Temple and Schur bounds for Cu₄ as a square with coupled diagonals

All 4 sites are Cu²⁺ (s = 1/2). H = Σ J Sᵢ·Sⱼ over 6 bonds (model values, cm⁻¹):
J = 60 on 1–2, 1–4, 2–3
J = 50 on 3–4
J = 30 on 1–3, 2–4
Bound E(S), the lowest energy of total spin S, and find the ground state's spin.

Bounds are rounded outwards (lower ones down, upper ones up), and the terms of Schur's sum are rounded up. Errors and differences come from the printed numbers.

With S(…) summing spins, H is H₀ = 30 S₁·S₃ + 30 S₂·S₄ + 60 S(1,3)·S(2,4) plus V = −10 S₃·S₄. If S(1,3) and S(2,4) have spins a and b, H₀ has Kambe's levels ε = −15 a(a+1) − 15 b(b+1) + 30 S(S+1) − 45. Also −10 S₃·S₄ ≥ −10×(1/2)×(1/2) = −2.5.

By Weyl, a sector's nth level is at least its nth ε − 2.5; ρ is this bound for n = 2. Its first Kambe state has ⟨H⟩ = η ≥ E, where each bond of V adds J × projection factors × the dot product of the groups it joins. V's squared elements w to other states follow from 6j symbols, and only nonzero ones are listed. Temple gives E ≥ η − Σw/(ρ − η) if η < ρ. The Schur complement gives E ≥ L if L < ρ and Σ w/(ε − 2.5 − L) ≤ η − L.

S = 1, 3 multiplets: (a, b) = (1, 1) at ε = −45, (0, 1) at −15, (1, 0) at −15.
  η = −45 − 10×(1/2)×(1/2)×(−1) = −42.5, and ρ = −17.5.
  To (0, 1) at −15: w = 10²×1/8 = 12.5
  To (1, 0) at −15: w = 10²×1/8 = 12.5
  Temple: E ≥ −42.5 − 25/25 ≥ −43.500.
  Schur: L = −43.463 works, as 12.5/25.963 + 12.5/25.963 ≤ 0.4815 + 0.4815 = 0.963 ≤ 0.963.

S = 0, 2 multiplets: (a, b) = (1, 1) at ε = −105, (0, 0) at −45.
  η = −105 − 10×(1/2)×(1/2)×(−2) = −100, and ρ = −47.5.
  To (0, 0) at −45: w = 10²×3/16 = 18.75
  Temple: E ≥ −100 − 18.75/52.5 ≥ −100.358.
  Schur: L = −100.355 works, as 18.75/52.855 ≤ 0.3548 ≤ 0.355.

Diagonalization certifies −43.3114 ≤ E(1) ≤ −43.3113. Errors from that upper end, relative to η − E ≈ −42.5 + 43.3113 = 0.8113, with Schur and Ritz keeping the lowest Kambe states exactly:
  Weyl: ≥ −47.5 (516%)
  Temple: ≥ −43.500 (23%)
  1 state: ≥ −43.463 (19%), ≤ −42.5 (100%)
With the true second level, about −17.50, in place of ρ, Temple's formula would give −42.5 − 25/25 ≈ −43.500, an error of 23%.

For other spins Weyl gives E(2) ≥ 72.5 from (1, 1). So S = 0 is lowest, by between −43.3114 + 100 = 56.6886 and −43.3113 + 100.355 = 57.0437 cm⁻¹.